Barta bounds for the 6gφ level of OB¹²⁺ at R = 2.5

An electron in ℝ³ has H = −½Δ − 8/r_A − 5/r_B in atomic units, with A and B fixed 2.5 apart. With ξ = (r_A+r_B)/2.5 and η = (r_B−r_A)/2.5, 6gφ is ρ³e^(3iφ)f(ξ)g(η), in cylindrical ρ and φ, where f has one node and g has one node. We enclose its energy E without any integral.

Bounds are rounded outwards (lower ones down, upper ones up). Gaps come from the printed bounds.

For E = −(8/25)p², 2r_Ar_B(H−E) acts on fg as the sum of
X = −(ξ²−1)∂² − 8ξ∂ + p²(ξ²−1) − 32.5ξ and Y = −(1−η²)∂² + 8η∂ + p²(1−η²) − 7.5η.
X's second eigenvalue α and Y's second β grow with p and cancel at 6gφ, so α + β ≥ 0 at some p proves E ≥ −(8/25)p². Barta's inequality, applied between the nodes, keeps them within the ranges of Xf/f and Yg/g for trial functions with the right numbers of nodes. These ratios have poles unless Xf and Yg vanish at the nodes.

From below, take p = 2.595, t = (ξ−1)/(ξ+1) in [0,1), and f = (ξ+1)^(2.27) e^(−2.595ξ)h(t). Then Xf/f has the term (5.19×6.27 − 32.5)ξ ≥ 0.0413, and the rest is −20.8613 − 11.9629t − [t(1−t)²h″ + (4 − 7.84t − 6.54t²)h′]/h. Put h = (t−0.394)exp(∫v dt) with v ≈ 0.3601, which makes Xf vanish at 0.394. That makes the rest
−12.1494 − 1.5729t + 1.8941t² − 0.1297t³,
whose turning and end values are −12.1494 at t = 0, −12.4858 at 0.43 and −11.9578 at 1. Adding the ξ term's 0.0413, α ≥ −12.445.
Put g = (η−0.22)exp(∫v dη) with v = ℓ + (η−0.22)(0.6), where ℓ ≈ 0.9248 has the least degree that makes Yg vanish at 0.22. Then Yg/g = 6.7340 − 7.5η − 6.7340η² − (1−η²)(1.2285 + 0.9513η + 0.36η²) + 8η(0.7928 + 0.6η) − (−7.2069 − 1.8495η − 1.2η²), the last bracket coming from differentiating the factor (η−0.22). That is
12.7125 − 0.2597η + 0.1344η² + 0.9513η³ + 0.36η⁴,
whose turning and end values are 12.5153 at η = −1, 12.7862 at −0.40, 12.6722 at 0.25 and 13.8985 at 1. So β ≥ 12.515, α + β ≥ 0.07, and E ≥ −(8/25)(2.595)² ≥ −2.155. Here and below, coefficients are shown rounded, but each step and value uses the exact ones.

From above, take p = 2.55, and f = (ξ+1)^(2.37) e^(−2.55ξ)h(t). Then Xf/f has the term (5.1×6.37 − 32.5)ξ ≤ −0.013, and the rest is −21.567 − 12.727t − [t(1−t)²h″ + (4 − 7.46t − 6.74t²)h′]/h. Put h = (t−0.404)exp(∫v dt) with v ≈ 0.397, which makes Xf vanish at 0.404. That makes the rest
−13.254 − 1.917t + 2.196t² − 0.158t³,
whose turning and end values are −13.254 at t = 0, −13.686 at 0.46 and −13.131 at 1. Adding the ξ term's −0.013, α ≤ −13.14.
Put g = (η−0.21)exp(∫v dη) with v = ℓ + (η−0.21)(0.51), where ℓ ≈ 0.879 has the least degree that makes Yg vanish at 0.21. Then Yg/g = 6.503 − 7.5η − 6.503η² − (1−η²)(1.105 + 0.787η + 0.260η²) + 8η(0.772 + 0.51η) − (−7.349 − 1.758η − 1.02η²)
= 12.746 − 0.356η − 0.557η² + 0.787η³ + 0.260η⁴,
whose turning and end values are 12.018 at η = −1, 12.790 at −0.22, 12.535 at 0.58 and 12.880 at 1. So β ≤ 12.88, α + β ≤ −0.26, and E ≤ −(8/25)(2.55)² ≤ −2.080.

At p = 2.595, α's floor −12.445 becomes −16.83 with the node 0.394 at 0.384 and −14.20 with the node 0.394 at 0.404. At p = 2.595, β's floor 12.515 becomes 11.61 with the node 0.22 at 0.17, 10.57 with the node 0.22 at 0.27 and 6.65 without the coefficient 0.6. Without (ξ+1)^(2.27), Xf/f would fall like −11.74ξ and give no bound.

Tuning p, the nodes and the polynomials in the two exponents, of the listed degrees in t and η, gives these bounds on E. It starts from a fit to the finite-difference results below. The slack is how far the floors lie under α and β at the true p.
degrees | lower | upper | gap/(−E) | slack under α, β | time
1, 1 | −2.41 | −2.03 | 18% | 0.05, 5 | 60 ms
1, 2 | −2.142 | −2.103 | 1.8% | 0.05, 0.2 | 60 ms
2, 3 | −2.1303 | −2.1277 | 0.12% | 0.009, 0.006 | 70 ms
2, 4 | −2.1301 | −2.1290 | 0.052% | 0.009, 0.003 | 80 ms
3, 5 | −2.129486 | −2.129411 | 0.0035% | 0.0001, 8×10⁻⁵ | 90 ms
4, 7 | −2.1294778 | −2.1294754 | 0.00011% | 2×10⁻⁵, 8×10⁻⁶ | 0.1 s

Finite differences, uncertified, give E ≈ −2.12948 and α = −β ≈ −12.77, with f vanishing at t ≈ 0.398 and g vanishing at η ≈ 0.215.